Lowest level of a nonomino with free and repulsive walls

· · A B ·
C D E F G
H I · · ·

In the union of these 9 unit squares, a particle has the energy ∫|∇ψ|² + ∮αψ², so that ∂ψ/∂n + αψ = 0 on the boundary. Here α = 3 along the bottom of HI and the top of AB; and α = 0 (free, or Neumann) on every other wall. Bound the lowest eigenvalue λ, in the continuum. Also bound s = ∫ψ² over the walls with α = 3, for the normalized ground state.

Bounds are rounded outwards (lower ones down, upper ones up). Gaps and the bounds on s come from the printed numbers.

A constant ψ gives λ ≤ (3×4)/9 = 4/3. Along a straight run of squares, the energy per unit probability is at least the lowest level of an interval with the same length and end coefficients.

direction | runs | length | α at the ends | level ≥
along x | AB, HI | 2 | 0, 0 | 0
along x | CDEFG | 5 | 0, 0 | 0
along y | AE, BF, CH, DI | 2 | 0, 3 | 0.455
along y | G | 1 | 0, 0 | 0

No square's two runs are cheaper than G's, so slicing gives only λ ≥ 0.

From above, try a piecewise bilinear ψ with these corner values:

 ·  ·  3  3  3  ·
 9  9 10 11 15 20
 7  7  9 14 18 19
 2  2  2  ·  ·  ·

Summed over A to I, ∫|∇ψ|² = (340 + 640 + 24 + 28 + 76 + 150 + 76 + 150 + 226)/6 = 285 and ∫ψ² = (1810 + 2620 + 2316 + 2770 + 4390 + 7644 + 11698 + 804 + 1012)/36 = 974. The integral of ψ² is 26 where α = 3. So λ ≤ 363/974 ≤ 0.3727.

Hersch's method gives each shared edge its own number p, and adds p∫ψ² over that edge to the energy on one side and −p∫ψ² on the other, which changes nothing in total. Each square then separates into intervals with these Robin coefficients at their ends (α at walls), and λ is at least the lowest square's level. The table gives each interval's two coefficients and its ground state, with rounded constants and coordinates measured within the square, and adds up the exact levels, each rounded down.

square | x ends: ground state | y ends: ground state | level ≥
A | (0, −0.24): cosh(0.510x) | (−0.47, 3): sin(0.772(1−y) + 0.25) | −0.261 + 0.596 = 0.335
B | (0.24, 0): cos(0.471(1−x)) | (−0.7, 3): sin(0.336(1−y) + 0.11) | 0.221 + 0.112 = 0.333
C | (0, −0.11): cosh(0.338x) | (0.54, 0): cos(0.675(1−y)) | −0.115 + 0.455 = 0.340
D | (0.11, −0.26): cosh(0.433x + 0.26) | (0.64, 0): cos(0.724(1−y)) | −0.188 + 0.524 = 0.336
E | (0.26, −0.26): exp(0.26x) | (0, 0.47): cos(0.636y) | −0.068 + 0.404 = 0.336
F | (0.26, −0.38): cosh(0.477x + 0.61) | (0, 0.7): cos(0.751y) | −0.228 + 0.563 = 0.335
G | (0.38, 0): cos(0.580(1−x)) | (0, 0): 1 | 0.336
H | (0, −0.11): cosh(0.338x) | (3, −0.54): sin(0.675y + 0.22) | −0.115 + 0.455 = 0.340
I | (0.11, 0): cos(0.326(1−x)) | (3, −0.64): sin(0.494y + 0.16) | 0.106 + 0.244 = 0.350

Hence λ ≥ 0.333, set by B. Subdividing tightens this. Each row below uses the optimal p on its grid for the lower bound, and Rayleigh–Ritz with piecewise biquadratic functions for the upper one. Graded parts grow as 1:3:5:… from both ends.

parts per side | numbers p | functions | lower | upper | gap/upper | time
1 | 10 | 53 | 0.336 | 0.350 | 4.0% | 10 ms
2 equal | 56 | 177 | 0.3429 | 0.3484 | 1.6% | 20 ms
4 graded | 256 | 641 | 0.3460 | 0.3476 | 0.46% | 40 ms
8 graded | 1088 | 2433 | 0.34702 | 0.34743 | 0.12% | 0.1 s
16 graded | 4480 | 9473 | 0.34729 | 0.34741 | 0.035% | 0.5 s

If α = 3 is changed to β, the old ground state shows that the new level is at most 0.34741 + (β − 3)s.

β | lower | upper | hence
1.5 | 0.28301 | 0.28313 | s ≤ 0.0430
2.7 | 0.33897 | 0.33916 | s ≤ 0.0282
3.3 | 0.35420 | 0.35440 | s ≥ 0.0226
4.5 | 0.37385 | 0.37408 | s ≥ 0.0176

The best biquadratic trial state has s = 0.0252, with 70.7% along the top of AB and 29.3% along the bottom of HI.